Ising square pyramid of five spins with a mode that stretches one bond and shortens another

With Pauli matrices X, Y, Z, and no cut-off on the quanta, whose energy is the unit,
H = h + a†a + gV(a + a†), g = 0.8,
h = 0.25(X₁ + X₂ + X₃ + X₄ + X₅) + 0.25(Z₁Z₂ + Z₁Z₃ + Z₁Z₄ + Z₁Z₅ + Z₂Z₃ + Z₂Z₅ + Z₃Z₄ + Z₄Z₅),
V = −Z₁Z₅ + Z₂Z₃.
Enclose the lowest energy E.

Bounds are rounded outwards (lower ones down, upper ones up). Gaps come from the printed numbers.

h has the lowest level −1.608. With |A|² = A†A, dropping |a + gV|² leaves h − 0.64V² ≥ −3.701, where
V² = 2 − 2Z₁Z₂Z₃Z₅.
The bound ignores the commutators
C = [h, V] = 0.5i(Y₁Z₅ + Z₁Y₅ − Y₂Z₃ − Z₂Y₃),
D = [V, C] = −X₁ − X₂ − X₃ − X₅,
C†C = 1 + 0.5(X₁X₅ + X₂X₃) − 0.5(Y₁Y₂Z₃Z₅ + Y₁Z₂Y₃Z₅ + Z₁Y₂Z₃Y₅ + Z₁Z₂Y₃Y₅).

Eigenstates have ⟨[H, Va]⟩ = ⟨(C − V)a − gV²⟩ = 0. Adding cg times this and its adjoint turns the square into |a + g(1 − c)V − gcC|², and leaves h − g²[(1 + c²)V² − c(1 − c)D + c²C†C]. Its lowest level, a lower bound on E for any c, is at least −3.690 at c = 0.02, −3.687 at 0.03, −3.682 at 0.05, −3.686 at 0.1 and −3.712 at 0.15 (near the best of eleven values tried, 20 ms in all). For c = 0.05 the operator is
h − 0.6416V² + 0.0304D − 0.0016C†C = −1.2848 + 0.2196(X₁ + X₂ + X₃ + X₅) + 0.25X₄ + 0.25(Z₁Z₂ + Z₁Z₃ + Z₁Z₄ + Z₁Z₅ + Z₂Z₃ + Z₂Z₅ + Z₃Z₄ + Z₄Z₅) − 0.0008(X₁X₅ + X₂X₃) + 0.0008(Y₁Y₂Z₃Z₅ + Y₁Z₂Y₃Z₅ + Z₁Y₂Z₃Y₅ + Z₁Z₂Y₃Y₅) + 1.2832Z₁Z₂Z₃Z₅.

The adiabatic bound works with the coordinate q = (a + a†)/2 instead. The zero-point energy of an oscillator of frequency κ gives a†a ≥ (1 − κ²)q² − (1 − κ)/2, and what is left can be minimized at each q. The lowest level of h + 1.6qV is concave in q, so it lies above its chords, and its slope is at most 3.2 in size. At q = −2, −1.75, …, 2 it is at least −7.044, −6.249, −5.457, −4.668, −3.885, −3.114, −2.376, −1.766, −1.609, −2.061, −2.769, −3.531, −4.311, −5.098, −5.889, −6.683, −7.478. With κ = 0.1 the worst piece is −1.125 − 3.176q + 0.99q² − 0.45, at q ≈ 1.604, so E ≥ −4.123. A finer and wider grid gives −4.122 at κ = 0.1, and a coherent state at q = 1.5625 gives E ≤ −3.645.

Ritz gives −2.367 with 1 quantum, −2.917 with 2, −3.442 with 4 and −3.6446 with 8. From below, E ≥ x if every 32×32 pivot Fₙ = h + n − x − (n + 1)g²VFₙ₊₁⁻¹V is positive, where a completed square shows Fₙ ≥ n/2 for large n. With that and Ritz at 26 quanta, E is in [−3.6501914, −3.6501913] (0.1 s). Relative to the shift from h's level (≈ 2.04) the gaps are 2.5% (square), 1.6% (commutator) and 23% (adiabatic).

uncertified means | h | V² | D | C†C
lowest level at c = 0 | −1.24 | 3.85 | 0.95 | 0.84
at c = 0.05 | −1.21 | 3.89 | 0.77 | 0.88
Ritz state, with ⟨a†a⟩ ≈ 2.5 | −1.14 | 3.96 | 0.41 | 1.07

As g varies, with the lower bounds on the left:
g | square | commutator (c) | adiabatic (κ) | E | coherent state
0.2 | −1.689 | −1.676 (0.2) | −1.793 (0.75) | [−1.658, −1.657] | −1.619
0.4 | −1.994 | −1.957 (0.2) | −2.239 (0.35) | [−1.898, −1.897] | −1.841
0.6 | −2.653 | −2.621 (0.1) | −3.015 (0.15) | [−2.571, −2.570] | −2.557
0.8 | −3.701 | −3.682 (0.05) | −4.122 (0.1) | [−3.651, −3.650] | −3.645
1.2 | −6.845 | −6.837 (0.03) | −7.311 (0.05) | [−6.823, −6.822] | −6.821
1.6 | −11.306 | −11.302 (0.02) | −11.793 (0) | [−11.293, −11.292] | −11.289